Quantum bond vibrations in [3]dendralene, C₆H₈

In a Su–Schrieffer–Heeger model without Coulomb terms, 6 π electrons in all, each of spin ½, move on 6 carbon atoms, bonded along 1–2–3–4, 3–5–6. The one-electron matrix h has −t on each of the 5 bonds, and each t is the coordinate of its own untruncated oscillator, with the potential (t − 1)²/κ and the quantum ω. In units of an unstrained bond's hopping, κ = 0.6 and ω = 0.1. Enclose the ground energy E, counted from the free oscillators' zero-point energy.

Bounds are rounded outwards (lower ones down, upper ones up), and both terms of a bond's energy are rounded so as to lower it. The tables' gaps come from the printed numbers.

At t = 1, det(x + h) = (x − 1)(x + 1)(x⁴ − 4x² + 1). The occupied Hückel levels are −1.932, −1.000, −0.518, which before rounding give −6.899. A Lewis structure that doubles 1–2, 3–4, 5–6, at t = 1.6, gives E ≤ −3·2.6 = −7.8.

At any geometry the electrons' energy is at least −tr|X|, with X = h − μ, and tr|X| ≤ tr(A + XA⁻¹X)/2 for every matrix A > 0. That is quadratic in the t's, so H lies above a set of softened harmonic oscillators. For μ = 0 and a diagonal A, each atom adds −A/2. A bond gains −ct², with c the mean of 1/A on its two atoms, and its ground energy is −c/(1 − κc) + (ω/2)(√(1 − κc) − 1).
A = 1.9, as in McClelland's bound, gives E ≥ −6·0.95 − 5(0.7693 + 0.0087) = −9.59. Better, take A = 1.5 on the three atoms with one bond, 2.1 on the two atoms with two bonds and 2.4 on the one atom with three bonds:
two bonds of type 1–2: c = 4/7, 1 − κc = 23/35, energy −0.8696 − 0.0095
one bond of type 1–3: c = 13/24, 1 − κc = 27/40, energy −0.8025 − 0.009
two bonds of type 2–3: c = 25/56, 1 − κc = 41/56, energy −0.6098 − 0.0073
So E ≥ −(3·1.5 + 2·2.1 + 1·2.4)/2 − 2·0.8791 − 1·0.8115 − 2·0.6171 = −9.3539.

From above, relaxing the bonds to t = 1 + κp, with p the bond order, moves the levels to −2.62, −1.56, −0.91, at an elastic cost of 1.655. From the unrounded levels, that determinant gives E ≤ −8.5239, and mixing in states with one phonon and one electron–hole pair gives E ≤ −8.5333 (10 ms). The unrounded levels' HOMO–LUMO gap goes from 1.035 to 1.822. The tables give upper minus lower bound relative to the upper bound's gain over Hückel, here 1.6343. The choice A = |X|, with μ at the Fermi level, makes the inequality exact at one geometry. At the relaxed one its diagonal is 1.47, 1.88, 2.16, 1.34, 1.88, 1.47. The first two rows are worked above, and each later bound is a separate certificate with a full matrix A.
A | E ≥ | gap
a number | −9.59 | 65%
by number of bonds | −9.3539 | 50%
|X| with every t ≈ 1.41 | −8.7498 | 13%
|X| at the relaxed geometry | −8.5802 | 2.9%
optimized (6 ms) | −8.5799 | 2.9%

At the relaxed geometry the comparison potential touches the true one and is convex, so for classical nuclei that geometry is the global minimum (to 10⁻⁶ in energy). The optimized A leaves frequencies of 0.70, 0.74, 0.76, 0.83, 0.86 times ω. Against the determinant it loses 0.0560, 0.47% of that in the potential's minimum and 99.53% in zero-point energy, while the phonon admixture gains 0.0094. Uncertified:
bonds | Hückel p | relaxed t | mean t in the lower bound
1–2, 5–6 | 0.91 | 1.56 | 1.56
2–3, 3–5 | 0.41 | 1.20 | 1.21
3–4 | 0.82 | 1.53 | 1.52

one change | range of relaxed t | E ≥, relaxed A | E ≥, optimized A | E ≤ | gap
ω = 0.03 | as above | −8.541 | −8.541 | −8.526 | 0.92%
ω = 0.3 | as above | −8.693 | −8.691 | −8.550 | 8.5%
ω = 0.5 | as above | −8.805 | −8.799 | −8.565 | 14%
ω = 1 | as above | −9.086 | −9.062 | −8.597 | 27%
κ = 0.1 | 1.04 to 1.09 | −7.1773 | −7.1773 | −7.1672 | 3.8%
κ = 0.2 | 1.08 to 1.18 | −7.457 | −7.457 | −7.437 | 3.7%
κ = 0.3 | 1.11 to 1.28 | −7.736 | −7.736 | −7.708 | 3.5%
κ = 1.2 | 1.35 to 2.15 | −10.290 | −10.289 | −10.215 | 2.2%
κ = 1.5 | 1.40 to 2.44 | −11.153 | −11.153 | −11.069 | 2.0%